Width of the second band of the optical superlattice −1.5 cos 2x + 3 cos 4x

An atom on the infinite line has H = −d²/dx² + V with V = −1.5 cos 2x + 3 cos 4x, of period π, in recoil units. Bound the width of band 2, counting the lowest as 1.

Bounds are rounded outwards (lower ones down, upper ones up). Percentages, and bounds on the width for this V, come from the printed numbers.

V is even, so by Floquet theory gap n lies between the levels aₙ and bₙ that grow out of cos nx and sin nx. Band 2 runs from max(a₁, b₁) to min(a₂, b₂), and bounding all four as below shows that these are b₁ and b₂. Subdividing the period proves V ≥ v = −3.1, against −4.5 from the amplitudes alone.

b₁ is the lowest level among sin x, sin 3x, sin 5x, …, where
V sin x = 0.75 sin x − 2.25 sin 3x + 1.5 sin 5x
V sin 3x = −2.25 sin x − 0.75 sin 5x + 1.5 sin 7x
V sin 5x = 1.5 sin x − 0.75 sin 3x − 0.75 sin 7x + 1.5 sin 9x
Twice the mean of f(H − E)g, for f and g up to sin 5x, is the matrix

  [1.75 − E, −2.25, 1.5]
  [−2.25, 9 − E, −0.75]
  [1.5, −0.75, 25 − E]

At E = 1.045 its pivots in Gaussian elimination (exact in sign) are 0.705, 0.774 and −0.291. As one is negative, min–max gives b₁ < 1.045. On the omitted waves H − E ≥ q² + v − E, where q ≥ 7 is the wave number. So the Schur complement is at least the matrix minus Σ uuᵀ/(q² + v − E), with u each wave's column of couplings. For the lower bound take E = 1.039:

omitted | u | denominator
sin 7x | (0, 1.5, −0.75) | 49 − 3.1 − 1.039 = 44.861
sin 9x | (0, 0, 1.5) | 81 − 3.1 − 1.039 = 76.861

The entries that change are
(2, 2): 7.961 − 2.25/44.861 ≈ 7.91085
(2, 3): −0.75 + 1.125/44.861 ≈ −0.72492
(3, 3): 23.961 − 0.5625/44.861 − 2.25/76.861 ≈ 23.91919

The pivots become 0.711, 0.791 and 0.294. As none is negative, b₁ ≥ 1.039.

b₂ is the lowest level among sin 2x, sin 4x, sin 6x, …, where
V sin 2x = −1.5 sin 2x − 0.75 sin 4x + 1.5 sin 6x
V sin 4x = −0.75 sin 2x − 0.75 sin 6x + 1.5 sin 8x
V sin 6x = 1.5 sin 2x − 0.75 sin 4x − 0.75 sin 8x + 1.5 sin 10x
Up to sin 6x the matrix is

  [2.5 − E, −0.75, 1.5]
  [−0.75, 16 − E, −0.75]
  [1.5, −0.75, 36 − E]

At E = 2.396 its pivots are 0.104, 8.20 and −0.397. As one is negative, b₂ < 2.396. For the lower bound take E = 2.395:

omitted | u | denominator
sin 8x | (0, 1.5, −0.75) | 64 − 3.1 − 2.395 = 58.505
sin 10x | (0, 0, 1.5) | 100 − 3.1 − 2.395 = 94.505

The entries that change are
(2, 2): 13.605 − 2.25/58.505 ≈ 13.56654
(2, 3): −0.75 + 1.125/58.505 ≈ −0.73077
(3, 3): 33.605 − 0.5625/58.505 − 2.25/94.505 ≈ 33.57158

The pivots become 0.105, 8.21 and 0.00197. As none is negative, b₂ ≥ 2.395.

So 1.35 ≤ b₂ − b₁ ≤ 1.357. With other numbers of waves in each sector:

waves | b₁ | b₂ | uncertainty/width | time
1 | [0.6, 1.8] | [2.37, 2.51] | 99% | 3 ms
2 | [1.031, 1.109] | [2.388, 2.459] | 11% | 2 ms
3 | [1.0398, 1.0443] | [2.39500, 2.39527] | 0.35% | 2 ms
4 | [1.040104, 1.040173] | [2.395016, 2.395060] | 0.0083% | 2 ms
5 | [1.0401068, 1.0401087] | [2.39501761, 2.39501770] | 0.00015% | 2 ms

The width therefore lies in [1.35490891, 1.35491090], about 45% of the free value 4 − 1.

A band's Wannier function is centred on x = 0 if its two edges have the same parity, and on π/2 otherwise (Kohn, Zak). Certified with up to 24 waves, and rounded outwards:

band | bottom | top | centre
1 | a₀ ≥ −0.44 | a₁ ≤ 0.09 | 0
2 | b₁ ≥ 1.04 | b₂ ≤ 2.40 | 0
3 | a₂ ≥ 5.51 | a₃ ≤ 8.99 | 0
4 | b₃ ≥ 9.51 | b₄ ≤ 15.97 | 0

Changing one amplitude:

amplitude of cos 4x | width of band 2
−3 | [1.24, 1.25]
0 | [2.28, 2.29]
1.5 | [1.75, 1.76]
3 | [1.35, 1.36]
6 | [0.830, 0.831]
9 | [0.529, 0.530]